A moment hierarchy for spins 2 on a tetrakis hexahedron

All 14 sites have spin s = 2. H = Σ J Sᵢ·Sⱼ over 36 bonds:
J = 1 on the path 1–2–…–14, 1–4, 1–6, 1–7, 2–4, 2–7, 2–12, 2–13, 3–10, 3–12, 4–6, 4–10, 5–9, 5–10, 6–8, 6–9, 7–13, 7–14, 8–14, 9–11, 9–14, 10–12, 11–14, 12–14
It has 6.1×10⁹ states and 48 site symmetries. Enclose its ground-state energy E₀.

Bounds are rounded outwards (lower ones down, upper ones up). Gaps and percentages come from the printed bounds.

Luttinger–Tisza. As a matrix, J + diag(μ) ⪰ 0 for μ = 2 on {1,3,5,8,11,13} and 3 on {2,4,6,7,9,10,12,14}. Then H + ½Σ μSᵢ² is a sum of squares, and E₀ ≥ −½Σ μ s(s+1) = −½(6×2×6 + 8×3×6) ≥ −108.000. With s² instead, unentangled states have ⟨H⟩ ≥ −72.000.

Or split H into solvable pieces and their symmetry images, and add up the minima. S(A) sums the spins on the sites A:
  0.25 S(1,2,4)² ≥ 0 [24 images]
Pairs in several pieces get their full J: 2×0.5 = 1 on 1–2, 2–4 (and pairs equivalent by symmetry). Subtract the squares' s(s+1) terms, 18×6 = 108. So E₀ ≥ −108.

From above, couple spins of sizes a and b to c (a ⊗ b → c), step by step. In a coupled state Sᵢ acts as gᵢS(A) (projection theorem), with g = 1 at first. Joining A to B adds the energy K times the product S(A)·S(B), where K = Σ J gᵢgⱼ over the bonds between them:
  Align S(1,3,5,8,11,13) to 12: g = 1/6.
  Align S(2,6,10,14) to 8: g = 1/4.
  Align S(4,7,9,12) to 8: g = 1/4.
  S(2,6,10,14) with S(4,7,9,12), 8 ⊗ 8 → 8: product (72 − 72 − 72)/2 = −36, K = 12×1×(1/4)×(1/4) = 0.75, energy −27; g scales by 1/2 and 1/2.
  S(1,3,5,8,11,13) with S(2,4,6,7,9,10,12,14), 12 ⊗ 8 → 4: product (20 − 156 − 72)/2 = −104, K = 24×1×(1/8)×(1/6) = 0.5, energy −52.
So E₀ ≤ −27 − 52 = −79, with S = 4.

Matrix-product states of spin 4 keeping 10, 30, 100 and 300 multiplets (38 s) certify E₀ ≤ −77.836, −81.148, −82.186 and −82.352. From below, minimize ⟨H⟩ over moments that obey ⟨O†O⟩ ≥ 0 for O in a growing span of operators, and two commutator conditions that any ground state meets. Quadratics are Sᵢ·Sⱼ, Sᵢ×Sⱼ and the symmetric traceless tensors SᵢᵃSⱼᵇ (also with i = j). Gaps are relative to the best trial energy, −82.352:
  the identity and the 14 spins, which is Luttinger–Tisza with the best μ (7 moments, <0.1 s): E₀ ≥ −108.000, gap 31%
  + quadratics on the 36 bonds (76 moments, 0.1 s): E₀ ≥ −86.231, gap 4.7%
  + quadratics on 84 pairs within distance 2 (145 moments, 0.2 s): E₀ ≥ −83.818, gap 1.8%
  + quadratics on all 91 pairs (145 moments, 0.2 s): E₀ ≥ −83.610, gap 1.5%
  + ⟨[H, Sᵢ·Sⱼ×Sₖ]⟩ = 0 (145 moments, 0.1 s): E₀ ≥ −83.576, gap 1.5%
  + ⟨[O†, [H, O]]⟩ ≥ 0 (145 moments, 0.6 s): E₀ ≥ −83.429, gap 1.3%
  + Sᵢ(Sⱼ·Sₖ) and Sᵢ·Sⱼ×Sₖ on connected sites (1409 moments, 6 s): E₀ ≥ −82.638, gap 0.35%
So −5.9028 ≤ E₀/14 ≤ −5.8822. Entanglement gains at least −72 + 82.352 = 10.352, and the enclosure's width, 0.286, is 2.8% of that.

The quadratics gain 24.39 in reaching −83.610. That bound falls to −86.460 (12% of the gain lost) without Sᵢ·Sⱼ, falls to −101.617 (74% of the gain lost) without Sᵢ×Sⱼ and falls to −83.676 (under 1% of the gain lost) without the tensors.

Uncertified mean ⟨Sᵢ·Sⱼ⟩ in the last relaxation (trial state in brackets):
  distance 1: −2.43 (−2.29) on 24 pairs like 1–2, −2.03 (−2.29) on 12 pairs like 2–4
  distance 2: 3.75 (3.77) on 12 pairs like 1–3, −1.85 (−1.77) on 24 pairs like 1–9, 3.72 (3.74) on 12 pairs like 2–6
  distance 3: 3.49 (3.56) on 3 pairs like 1–11, −1.77 (−1.99) on 4 pairs like 2–9
The pieces' gap of 31% arises as the trial state's unrounded correlations give 0.25 S(1,2,4)² ≈ 1.1 against 0.

With ⟨H⟩ at most the trial energy, quadratics and commutators certify that in any ground state ⟨Sᵢ·Sⱼ⟩, averaged over the 24 pairs like 1–2, is in [−2.91, −1.97], out of [−6, 4]. Likewise 5.3 ≤ S(S+1) ≤ 32.5, so the total spin is between 2 and 5.